A Schur complement for the Bose–Hubbard model on an open chain of four sites

The bonds ⟨ij⟩ are 1–2, 2–3, 3–4. N bosons have H = −Σ t(bᵢ†bⱼ + bⱼ†bᵢ) + Σ U nᵢ(nᵢ − 1)/2. Enclose the lowest eigenvalue E₀ for
  (a) N = 3; t = 1; U = 8
  (b) N = 3; t = 1; U = 20
  (c) N = 3; t = 1; U = 6

Bounds, including intermediate ones, are rounded outwards (lower ones down, upper ones up). Percentages come from the rounded numbers as printed.

(a) Use the symmetric wavefunction ψ of the N positions, labelled by the sites' occupations. A hop from a site with n bosons then carries a factor n. No off-diagonal element is positive, so by Perron–Frobenius some ground state is nonnegative and has every symmetry. Up to the site permutation (1 4)(2 3), the amplitudes (with their weights) are ψ₁ on 3000 (2), ψ₂ on 2100 (6), ψ₃ on 2010 (6), ψ₄ on 2001 (6), ψ₅ on 1200 (6), ψ₆ on 1110 (12), ψ₇ on 1101 (12), ψ₈ on 1020 (6), ψ₉ on 0300 (2), ψ₁₀ on 0210 (6). The weight w counts the configurations that share an amplitude, times N!/Π nᵢ!. H is symmetric for the squared norm Σ wψ², and ⟨H⟩ = Σ wψ(Hψ)/Σ wψ². On the amplitudes, H acts as
  (Hψ)₁ = 24ψ₁ − 3ψ₂
  (Hψ)₂ = −ψ₁ + 8ψ₂ − ψ₃ − 2ψ₅
  (Hψ)₃ = −ψ₂ + 8ψ₃ − ψ₄ − 2ψ₆
  (Hψ)₄ = −ψ₃ + 8ψ₄ − 2ψ₇
  (Hψ)₅ = −2ψ₂ + 8ψ₅ − 2ψ₆ − ψ₉
  (Hψ)₆ = −ψ₃ − ψ₅ − ψ₇ − ψ₈ − ψ₁₀
  (Hψ)₇ = −ψ₄ − ψ₆ − ψ₇ − ψ₈
  (Hψ)₈ = −2ψ₆ − 2ψ₇ + 8ψ₈ − ψ₁₀
  (Hψ)₉ = −3ψ₅ + 24ψ₉ − 3ψ₁₀
  (Hψ)₁₀ = −2ψ₆ − ψ₈ − ψ₉ + 6ψ₁₀

Single out ψ₇, which has the lowest diagonal entry. Call its index a, and write Hₐₖ for the coefficient of ψₖ in (Hψ)ₐ. The block Q of the other amplitudes has no positive off-diagonal element. So for any positive vector u, it exceeds the diagonal matrix of the ratios dₖ = (Qu)ₖ/uₖ by a sum of squares. Eliminating those amplitudes then proves H ≥ E, if E is below every dₖ and Σₖ HₐₖHₖₐ/(dₖ − E) ≤ Hₐₐ − E. With u = (1, 1, 2, 2, 2, 8, 4, 1, 3) the ratios are 21, 1, −3/2, 7, −3/2, −11/8, 13/4, 9, −1, and E = −2.48 passes:
  2/(7 + 2.48) + 1/(−11/8 + 2.48) + 2/(13/4 + 2.48) ≤ 1.4650 ≤ −1 + 2.48 = 1.48.

For an upper bound, ψ = (0, 1, 3, 3, 3, 13, 16, 6, 1, 4) has Hψ = (−3, −1, −6, −11, −5, −32, −38, −14, 3, −9) and ⟨H⟩ = (−6 − 108 − 198 − 90 − 4992 − 7296 − 504 + 6 − 216)/(6 + 54 + 54 + 54 + 2028 + 3072 + 216 + 2 + 96) = −6702/2791 ≤ −2.4012. Second-order perturbation theory, Hₐₐ − Σₖ HₐₖHₖₐ/(Hₖₖ − Hₐₐ), gives −1 − 2/9 − 1 − 2/9 ≈ −2.444, within the bounds.

Hence −2.48 ≤ E₀ ≤ −2.4012, a gap of 3.3% of the trial energy's depth below the best unsymmetrized configuration (at 0). Numerically (uncertified) E₀ ≈ −2.4045, so the lower bound has 96% of the slack.

(b) Now
  (Hψ)₁ = 60ψ₁ − 3ψ₂
  (Hψ)₂ = −ψ₁ + 20ψ₂ − ψ₃ − 2ψ₅
  (Hψ)₃ = −ψ₂ + 20ψ₃ − ψ₄ − 2ψ₆
  (Hψ)₄ = −ψ₃ + 20ψ₄ − 2ψ₇
  (Hψ)₅ = −2ψ₂ + 20ψ₅ − 2ψ₆ − ψ₉
  (Hψ)₆ = −ψ₃ − ψ₅ − ψ₇ − ψ₈ − ψ₁₀
  (Hψ)₇ = −ψ₄ − ψ₆ − ψ₇ − ψ₈
  (Hψ)₈ = −2ψ₆ − 2ψ₇ + 20ψ₈ − ψ₁₀
  (Hψ)₉ = −3ψ₅ + 60ψ₉ − 3ψ₁₀
  (Hψ)₁₀ = −2ψ₆ − ψ₈ − ψ₉ + 18ψ₁₀

Single out ψ₇. With u = (1, 1, 1, 2, 1, 9, 2, 1, 2) the ratios are 57, 16, −1, 39/2, −1, −2/3, 10, 51, 15/2, and E = −2.01 passes:
  2/(39/2 + 2.01) + 1/(−2/3 + 2.01) + 2/(10 + 2.01) ≤ 1.0040 ≤ −1 + 2.01 = 1.01.

With u = (1, 1, 2, 3, 2, 17, 4, 1, 2) the ratios are 57, 13, 1, 58/3, 3/2, −10/17, 11, 48, −3/2, and E = −1.98 passes:
  2/(58/3 + 1.98) + 1/(−10/17 + 1.98) + 2/(11 + 1.98) ≤ 0.9665 ≤ −1 + 1.98 = 0.98.

For an upper bound, ψ = (0, 0, 2, 3, 2, 20, 29, 5, 0, 2) has Hψ = (0, −6, −3, 0, 0, −40, −57, 0, −12, −9) and ⟨H⟩ = (−36 − 9600 − 19836 − 108)/(24 + 54 + 24 + 4800 + 10092 + 150 + 24) = −2465/1264 ≤ −1.9501. Second-order perturbation theory gives −1 − 2/21 − 1 − 2/21 ≈ −2.190, provably too low.

Hence −1.98 ≤ E₀ ≤ −1.9501, a gap of 1.5% of the trial energy's depth below the best unsymmetrized configuration (at 0). Numerically E₀ ≈ −1.9543, so the lower bound has 86% of the slack.

(c) Now
  (Hψ)₁ = 18ψ₁ − 3ψ₂
  (Hψ)₂ = −ψ₁ + 6ψ₂ − ψ₃ − 2ψ₅
  (Hψ)₃ = −ψ₂ + 6ψ₃ − ψ₄ − 2ψ₆
  (Hψ)₄ = −ψ₃ + 6ψ₄ − 2ψ₇
  (Hψ)₅ = −2ψ₂ + 6ψ₅ − 2ψ₆ − ψ₉
  (Hψ)₆ = −ψ₃ − ψ₅ − ψ₇ − ψ₈ − ψ₁₀
  (Hψ)₇ = −ψ₄ − ψ₆ − ψ₇ − ψ₈
  (Hψ)₈ = −2ψ₆ − 2ψ₇ + 6ψ₈ − ψ₁₀
  (Hψ)₉ = −3ψ₅ + 18ψ₉ − 3ψ₁₀
  (Hψ)₁₀ = −2ψ₆ − ψ₈ − ψ₉ + 4ψ₁₀

Single out ψ₇. With u = (1, 2, 3, 3, 3, 9, 5, 2, 4) the ratios are 12, 1, −5/3, 5, −2, −5/3, 8/5, 15/2, −9/4, and E = −2.7 passes:
  2/(5 + 2.7) + 1/(−5/3 + 2.7) + 2/(8/5 + 2.7) ≤ 1.6926 ≤ −1 + 2.7 = 1.7.

For an upper bound, ψ = (0, 1, 3, 3, 3, 11, 12, 6, 1, 4) has Hψ = (−3, −3, −8, −9, −7, −28, −32, −14, −3, −13) and ⟨H⟩ = (−18 − 144 − 162 − 126 − 3696 − 4608 − 504 − 6 − 312)/(6 + 54 + 54 + 54 + 1452 + 1728 + 216 + 2 + 96) = −4788/1831 ≤ −2.6149. Second-order perturbation theory gives −1 − 2/7 − 1 − 2/7 ≈ −2.571, provably too high.

Hence −2.7 ≤ E₀ ≤ −2.6149, a gap of 3.3% of the trial energy's depth below the best unsymmetrized configuration (at 0). Numerically E₀ ≈ −2.6185, so the lower bound has 96% of the slack.